Counting the bound states of a Morse-like well

(a) A particle on the line has H = −d²/dx² + V with V = 4e^(−3x) + (1/4)e^(−2x) − 10e^(−x) (ħ²/2m = 1). How many levels E₀ < E₁ < … lie below the continuum? Also enclose the highest of them.
(b) As in (a), with V = 4e^(−3x) + (1/2)e^(−2x) − 10e^(−x).
(c) As in (a), with V = 4e^(−3x) + 4e^(−2x) − 10e^(−x).

Bounds are rounded outwards (lower ones down, upper ones up). Gaps and percentages come from the rounded numbers as printed.

(a) Put y = e^(−x) > 0, so that y′ = −y and V = 4y³ + y²/4 − 10y. The continuum starts at 0, which is also the min–max value of any level that doesn't exist.

The Morse potential V₀ = 9y² − 15y has levels eₙ = −(2 − n)² for n < 2, and a continuum from 0. Since
  V − V₀ = 4y³ − 35y²/4 + 5y = 4y(y − 35/32)² + 55y/256 ≥ 0
min–max gives E₂ ≥ 0. So there are at most two levels.

Take φ = y^(2/3) e^(−8y/3) and the orthogonal χ = (y − 1/4)φ. Matrix elements are taken as (g, Hh) = ∫(g′h′ + Vgh). Averaging over the normalized φ², ⟨yⁿ⁺¹⟩/⟨yⁿ⟩ = (3n + 4)/16, so ⟨y⟩ = 1/4, ⟨y²⟩ = 7/64, ⟨y³⟩ = 35/512, ⟨y⁴⟩ = 455/8192 and ⟨y⁵⟩ = 455/8192. Then
  (φ, Hφ) = ⟨4y³ + 265y²/36 − 122y/9 + 4/9⟩ = 35/128 + 1855/2304 − 61/18 + 4/9 = −1433/768
  (φ, Hχ) = ⟨4y⁴ + 229y³/36 − 289y²/16 + 9y/2 − 1/9⟩ = 455/2048 + 8015/18432 − 2023/1024 + 9/8 − 1/9 = −39/128
  (χ, Hχ) = ⟨4y⁵ + 193y⁴/36 − 1607y³/72 + 2179y²/192 − 101y/72 + 1/36⟩ = 455/2048 + 87815/294912 − 56245/36864 + 15253/12288 − 101/288 + 1/36 = −2865/32768
  ‖χ‖² = ⟨y² − y/2 + 1/16⟩ = 7/64 − 1/8 + 1/16 = 3/64
The Ritz values solve (E + 1433/768)(E + 955/512) = 507/256, so E₀ ≤ −5731/3072 − √((1/3072)² + 507/256) < −3.272 and E₁ ≤ −5731/3072 + √((1/3072)² + 507/256) < −0.458. That is below 0, so the count is exactly two.

The Morse potential V₀ = 64y²/9 − 116y/9 has levels eₙ = −(23/12 − n)² for n < 23/12, and a continuum from 0. Since
  V − V₀ + 1/16 = 4y³ − 247y²/36 + 26y/9 + 1/16 = 4y(y − 7/8)² + (5/36)(y − 5/8)² + 19/2304 ≥ 0
min–max gives E₁ ≥ −121/144 − 1/16 = −65/72.

So −0.903 ≤ E₁ ≤ −0.458, a gap of 91% of its binding energy. Numerically (uncertified) E₁ ≈ −0.4901. On the same scale the lower bound misses it by 84%, and the upper by 6.5%.

(b) Put y = e^(−x) > 0, so that y′ = −y and V = 4y³ + y²/2 − 10y.

The Morse potential V₀ = 9y² − 15y has levels eₙ = −(2 − n)² for n < 2, and a continuum from 0. Since
  V − V₀ = 4y³ − 17y²/2 + 5y = 4y(y − 17/16)² + 31y/64 ≥ 0
min–max gives E₂ ≥ 0. So there are at most two levels.

Take φ = y^(2/3) e^(−3y) and the orthogonal χ = (y − 2/9)φ. Averaging over the normalized φ², ⟨yⁿ⁺¹⟩/⟨yⁿ⟩ = (3n + 4)/18, so ⟨y⟩ = 2/9, ⟨y²⟩ = 7/81, ⟨y³⟩ = 35/729, ⟨y⁴⟩ = 455/13122 and ⟨y⁵⟩ = 1820/59049. Then
  (φ, Hφ) = ⟨4y³ + 19y²/2 − 14y + 4/9⟩ = 140/729 + 133/162 − 28/9 + 4/9 = −2411/1458
  (φ, Hχ) = ⟨4y⁴ + 155y³/18 − 172y²/9 + 38y/9 − 8/81⟩ = 910/6561 + 5425/13122 − 1204/729 + 76/81 − 8/81 = −379/1458
  (χ, Hχ) = ⟨4y⁵ + 139y⁴/18 − 1946y³/81 + 875y²/81 − 32y/27 + 16/729⟩ = 7280/59049 + 63245/236196 − 68110/59049 + 6125/6561 − 64/243 + 16/729 = −5533/78732
  ‖χ‖² = ⟨y² − 4y/9 + 4/81⟩ = 7/81 − 8/81 + 4/81 = 1/27
The Ritz values solve (E + 2411/1458)(E + 5533/2916) = 143641/78732, so E₀ ≤ −10355/5832 − √((79/648)² + 143641/78732) < −3.131 and E₁ ≤ −10355/5832 + √((79/648)² + 143641/78732) < −0.419. That is below 0, so the count is exactly two.

The Morse potential V₀ = 121y²/16 − 209y/16 has levels eₙ = −(15/8 − n)² for n < 15/8, and a continuum from 0. Since
  V − V₀ + 2/25 = 4y³ − 113y²/16 + 49y/16 + 2/25 = (y − 9/10)²(4y + 8/81) + 251y²/6480 + y/3600 ≥ 0
min–max gives E₁ ≥ −49/64 − 2/25 = −1353/1600.

So −0.846 ≤ E₁ ≤ −0.419, a gap of 96% of its binding energy. Numerically (uncertified) E₁ ≈ −0.4470. On the same scale the lower bound misses it by 89%, and the upper by 6.3%.

(c) Put y = e^(−x) > 0, so that y′ = −y and V = 4y³ + 4y² − 10y.

The Morse potential V₀ = 16y² − 20y has levels eₙ = −(2 − n)² for n < 2, and a continuum from 0. Since
  V − V₀ = 4y³ − 12y² + 10y = 4y(y − 3/2)² + y ≥ 0
min–max gives E₂ ≥ 0. So there are at most two levels.

Take φ = y^(1/3) e^(−10y/3) and the orthogonal χ = (y − 1/10)φ. Averaging over the normalized φ², ⟨yⁿ⁺¹⟩/⟨yⁿ⟩ = (3n + 2)/20, so ⟨y⟩ = 1/10, ⟨y²⟩ = 1/40, ⟨y³⟩ = 1/100, ⟨y⁴⟩ = 11/2000 and ⟨y⁵⟩ = 77/20000. Then
  (φ, Hφ) = ⟨4y³ + 136y²/9 − 110y/9 + 1/9⟩ = 1/25 + 17/45 − 11/9 + 1/9 = −52/75
  (φ, Hχ) = ⟨4y⁴ + 662y³/45 − 256y²/15 + 5y/3 − 1/90⟩ = 11/500 + 331/2250 − 32/75 + 1/6 − 1/90 = −51/500
  (χ, Hχ) = ⟨4y⁵ + 644y⁴/45 − 4921y³/225 + 126y²/25 − 19y/90 + 1/900⟩ = 77/5000 + 1771/22500 − 4921/22500 + 63/500 − 19/900 + 1/900 = −93/5000
  ‖χ‖² = ⟨y² − y/5 + 1/100⟩ = 1/40 − 1/50 + 1/100 = 3/200
The Ritz values solve (E + 52/75)(E + 31/25) = 867/1250, so E₀ ≤ −29/30 − √((41/150)² + 867/1250) < −1.8432 and E₁ ≤ −29/30 + √((41/150)² + 867/1250) < −0.0901. That is below 0, so the count is exactly two.

The Morse potential V₀ = 625y²/64 − 775y/64 has levels eₙ = −(23/16 − n)² for n < 23/16, and a continuum from 0. Since
  V − V₀ = 4y³ − 369y²/64 + 135y/64 = 4y(y − 369/512)² + 2079y/65536 ≥ 0
min–max gives E₁ ≥ −49/256.

So −0.1915 ≤ E₁ ≤ −0.0901, a gap of 107% of its binding energy. Numerically (uncertified) E₁ ≈ −0.09438. On the same scale the lower bound misses it by 103%, and the upper by 4.5%.